A sum of squares for the ionic Hubbard model on a trigonal bipyramid

The operator cᵢσ removes an electron of spin σ, with nᵢσ = c†ᵢσcᵢσ and nᵢ = nᵢ↑ + nᵢ↓. Summing over both spins, over all sites and over the bonds 1–2, 1–3, 1–4, 1–5, 2–3, 2–4, 2–5, 3–4, 3–5, H = −Σ t(c†ᵢσcⱼσ + h.c.) + Σ U nᵢ↑nᵢ↓ + Σ ε nᵢ. There are N particles. Enclose the lowest eigenvalue E₀ for
  (a) t = −2 on 1–2, 1–3, 2–3 and 3 elsewhere; U = −4; ε = 2 on sites 4, 5 and 0 elsewhere; N = 2
  (b) t = 2; U = 1; ε = 3 on sites 4, 5 and 0 elsewhere; N = 5

Bounds are rounded outwards (lower ones down, upper ones up). Unless stated otherwise, percentages come from the rounded numbers as printed.

(a) The aim is to write the energy as a constant plus squares A†A, whose means cannot be negative. H is unchanged by complex conjugation, ↑ ↔ ↓ and the site permutations (1 2 3), (1 2) and (4 5). Average the ground state over the group that these generate, and write ≃ between operators that then have equal means. Then H ≃ 8n₄↑ + 24c†₁↑c₂↑ − 72c†₁↑c₄↑ − 12n₁↑n₁↓ − 8n₄↑n₄↓. Take
  A₁ = 6c₁↑ + 4c₂↑ + 4c₃↑ − 12c₅↑ + 3n₅↓c₅↑
    A₁†A₁ = 36n₁↑ + 16n₂↑ + 16n₃↑ + 144n₅↑ − 63n₅↑n₅↓ + (24c†₁↑c₂↑ + 24c†₁↑c₃↑ − 72c†₁↑c₅↑ + 16c†₂↑c₃↑ − 48c†₂↑c₅↑ − 48c†₃↑c₅↑ + 18n₅↓c†₁↑c₅↑ + 12n₅↓c†₂↑c₅↑ + 12n₅↓c†₃↑c₅↑ + h.c.) ≃ 68n₁↑ + 144n₄↑ + 128c†₁↑c₂↑ − 336c†₁↑c₄↑ − 63n₄↑n₄↓ + 84n₄↑c†₁↓c₄↓
  A₂ = 2n₄↑ + 2c†₃↑c₄↑ − 7c†₄↑c₃↑ − 8c†₄↓c₃↓ + 7n₄↑n₄↓
    A₂†A₂ = 49n₃↑ + 64n₃↓ + 8n₄↑ − 53n₃↑n₄↑ − 64n₃↓n₄↓ + 77n₄↑n₄↓ − (14c†₃↑c₄↑ + 72n₄↑c†₃↓c₄↓ + 49n₄↓c†₃↑c₄↑ + 16c†₃↑c†₃↓c₄↓c₄↑ + 56c†₃↑c†₄↓c₄↑c₃↓ + h.c.) ≃ 113n₁↑ + 8n₄↑ − 28c†₁↑c₄↑ − 117n₁↑n₄↑ + 77n₄↑n₄↓ − 242n₄↑c†₁↓c₄↓ − 32c†₁↑c†₁↓c₄↓c₄↑ − 112c†₁↑c†₄↓c₄↑c₁↓
  A₃ = 7c†₂↑c₂↓ − 2c†₂↑c₅↓ + 2c†₄↑c₄↓ + 2c†₅↑c₂↓ (a G condition, as squares of one-body operators are called)
    A₃†A₃ = 53n₂↓ + 4n₄↓ + 4n₅↓ − 49n₂↑n₂↓ − 4n₂↑n₅↓ − 4n₂↓n₅↑ − 4n₄↑n₄↓ − (14c†₂↓c₅↓ − 14n₂↑c†₂↓c₅↓ + 14n₂↓c†₂↑c₅↑ − 4c†₂↑c†₂↓c₅↓c₅↑ − 14c†₂↑c†₄↓c₄↑c₂↓ − 4c†₂↑c†₄↓c₅↓c₄↑ + 4c†₂↓c†₄↑c₅↑c₄↓ + h.c.) ≃ 53n₁↑ + 8n₄↑ − 28c†₁↑c₄↑ − 49n₁↑n₁↓ − 8n₁↑n₄↓ − 4n₄↑n₄↓ + 8c†₁↑c†₁↓c₄↓c₄↑ + 28c†₁↑c†₄↓c₄↑c₁↓
  (Σn − 2) ≃ −2 + 6n₁↑ + 4n₄↑, whose mean is 0
Let W = 3A₁†A₁ + A₂†A₂ + 4A₃†A₃ − 88(Σn − 2), and compare it with the energy term by term:
operator | coefficient in W | in 16H
c†₁↑c₂↑ | 3·128 = 384 | 384
c†₁↑c₄↑ | 3·(−336) − 28 + 4·(−28) = −1148 | −1152
n₁↑n₁↓ | 4·(−49) = −196 | −192
n₄↑n₄↓ | 3·(−63) + 77 + 4·(−4) = −128 | −128
n₄↑ | 3·144 + 8 + 4·8 − 88·4 = 120 | 128
n₁↑ | 3·68 + 113 + 4·53 − 88·6 = 1 | 0
n₄↑c†₁↓c₄↓ | 3·84 − 242 = 10 | 0
n₁↑n₄↑ | −117 | 0
c†₁↑c†₁↓c₄↓c₄↑ | −32 + 4·8 = 0 | 0
c†₁↑c†₄↓c₄↑c₁↓ | −112 + 4·28 = 0 | 0
n₁↑n₄↓ | 4·(−8) = −32 | 0
1 | −88·(−2) = 176 | 0
So 16H ≃ W − 176 − n₁↑ + 8n₄↑ − 4c†₁↑c₄↑ + 4n₁↑n₁↓ + 117n₁↑n₄↑ + 32n₁↑n₄↓ − 10n₄↑c†₁↓c₄↓. As ⟨W⟩ ≥ 0 and products of n's have means in [0, 1] and the other terms in [−½, ½], E₀ ≥ (−176 − 1 − 2 − 5)/16 = −23/2 = −11.5.

For an upper bound, fill the orbital (2, 2, 2, 3, 3) with both spins. Then γᵢⱼ = ⟨c†ᵢcⱼ⟩ for one spin is the sum of vᵢvⱼ/|v|² over the orbitals v, so γ₁₁ = γ₂₂ = γ₃₃ = γ₁₂ = γ₁₃ = γ₂₃ = 2/15, γ₄₄ = γ₅₅ = 3/10, γ₁₄ = γ₁₅ = γ₂₄ = γ₂₅ = γ₃₄ = γ₃₅ = 1/5. By Wick's theorem, ⟨nᵢnⱼ⟩ = γᵢᵢγⱼⱼ − γᵢⱼ², without the last term for opposite spins, so ⟨n₁↑n₁↓⟩ = ⟨n₂↑n₂↓⟩ = ⟨n₃↑n₃↓⟩ = 4/225, ⟨n₄↑n₄↓⟩ = ⟨n₅↑n₅↓⟩ = 9/100. This gives 24·(2/15) − 72·(1/5) = −56/5 from the hopping, −12·(4/225) − 8·(9/100) = −14/15 from the interaction and 8·(3/10) = 12/5 from the site terms. So ⟨H⟩ = −146/15 ≤ −9.7333.

Hence −11.5 ≤ E₀ ≤ −9.7333, a gap of 16% of the energy that the trial state gains by hopping (11.2). Numerically (uncertified) E₀ ≈ −10.0754, so the lower bound has 81% of the slack. Of the unrounded lower bound's slack in the ground state, in shares rounded to add up, the squares in turn hold 6%, 38%, 12%, and the leftover terms 44%.

(b) Average as before. Then H ≃ 12n₄↑ − 24c†₁↑c₂↑ − 48c†₁↑c₄↑ + 3n₁↑n₁↓ + 2n₄↑n₄↓. Take
  A₁ = c₁↑ + c₂↑ + c₃↑ − 2c₄↑ − 2c₅↑
    A₁†A₁ = n₁↑ + n₂↑ + n₃↑ + 4n₄↑ + 4n₅↑ + (c†₁↑c₂↑ + c†₁↑c₃↑ − 2c†₁↑c₄↑ − 2c†₁↑c₅↑ + c†₂↑c₃↑ − 2c†₂↑c₄↑ − 2c†₂↑c₅↑ − 2c†₃↑c₄↑ − 2c†₃↑c₅↑ + 4c†₄↑c₅↑ + h.c.) ≃ 3n₁↑ + 8n₄↑ + 6c†₁↑c₂↑ − 24c†₁↑c₄↑ + 8c†₄↑c₅↑
  A₂ = c†₃↑ − n₃↓c†₃↑
    A₂†A₂ = 1 − n₃↑ − n₃↓ + n₃↑n₃↓ ≃ 1 − 2n₁↑ + n₁↑n₁↓
  A₃ = 3c†₁↑ + 3c†₂↑ + 3c†₃↑ + 2c†₄↑ + 2c†₅↑
    A₃†A₃ = 35 − 9n₁↑ − 9n₂↑ − 9n₃↑ − 4n₄↑ − 4n₅↑ − (9c†₁↑c₂↑ + 9c†₁↑c₃↑ + 6c†₁↑c₄↑ + 6c†₁↑c₅↑ + 9c†₂↑c₃↑ + 6c†₂↑c₄↑ + 6c†₂↑c₅↑ + 6c†₃↑c₄↑ + 6c†₃↑c₅↑ + 4c†₄↑c₅↑ + h.c.) ≃ 35 − 27n₁↑ − 8n₄↑ − 54c†₁↑c₂↑ − 72c†₁↑c₄↑ − 8c†₄↑c₅↑
  (Σn − 5) ≃ −5 + 6n₁↑ + 4n₄↑, whose mean is 0
Let W = A₁†A₁ + 6A₂†A₂ + A₃†A₃ + 6(Σn − 5):
operator | in W | in 2H
c†₁↑c₂↑ | 6 − 54 = −48 | −48
c†₁↑c₄↑ | −24 − 72 = −96 | −96
n₁↑n₁↓ | 6 | 6
n₄↑n₄↓ | 0 | 4
n₄↑ | 8 − 8 + 6·4 = 24 | 24
n₁↑ | 3 + 6·(−2) − 27 + 6·6 = 0 | 0
c†₄↑c₅↑ | 8 − 8 = 0 | 0
1 | 6 + 35 + 6·(−5) = 11 | 0
So 2H ≃ W − 11 + 4n₄↑n₄↓. Thus E₀ ≥ −11/2 = −5.5.

For an upper bound, take the product (unnormalized; a ket lists its sites' occupations 0, ↑, ↓ or 2, and its own creation operators stand in the order of those sites, ↑ before ↓):
  7|20⟩ + 4|↑↓⟩ − 4|↓↑⟩ + 2|02⟩ on sites 1 and 5, with ⟨c†₁↑c₅↑⟩ = ⟨c†₁↓c₅↓⟩ = 36/85, ⟨n₁↑n₁↓⟩ = 49/85, ⟨n₅↑n₅↓⟩ = 4/85, ⟨n₅↑⟩ = ⟨n₅↓⟩ = 4/17
  6|2↑0⟩ + 2|20↑⟩ − 6|↑20⟩ − 4|↑↑↓⟩ + 2|↑↓↑⟩ − |↑02⟩ + 2|↓↑↑⟩ − 2|02↑⟩ + |0↑2⟩ on sites 2, 3 and 4, with ⟨c†₂↑c₃↑⟩ = −9/106, ⟨c†₂↓c₃↓⟩ = 22/53, ⟨c†₂↑c₄↑⟩ = ⟨c†₂↓c₄↓⟩ = ⟨c†₃↑c₄↑⟩ = ⟨c†₃↓c₄↓⟩ = 14/53, ⟨n₂↑n₂↓⟩ = ⟨n₃↑n₃↓⟩ = 20/53, ⟨n₄↑n₄↓⟩ = 1/53, ⟨n₄↑⟩ = ⟨n₄↓⟩ = 9/53
The blocks are created one after another. Between two of them, hopping has mean 0, and densities are independent. This gives −8·(36/85) − 4·(−9/106) − 4·(22/53) − 16·(14/53) = −40254/4505 from the hopping, 49/85 + 2·(20/53) + 1/53 + 4/85 = 6294/4505 from the interaction and 6·(9/53) + 6·(4/17) = 2190/901 from the site terms. So ⟨H⟩ = −4602/901 ≤ −5.1076.

Hence −5.5 ≤ E₀ ≤ −5.1076, a gap of 4.4% of the energy that the trial state gains by hopping (8.935). Numerically E₀ ≈ −5.3787, so the upper bound has 69% of the slack. The squares hold 19%, 59%, 2%, and the leftover terms 20%.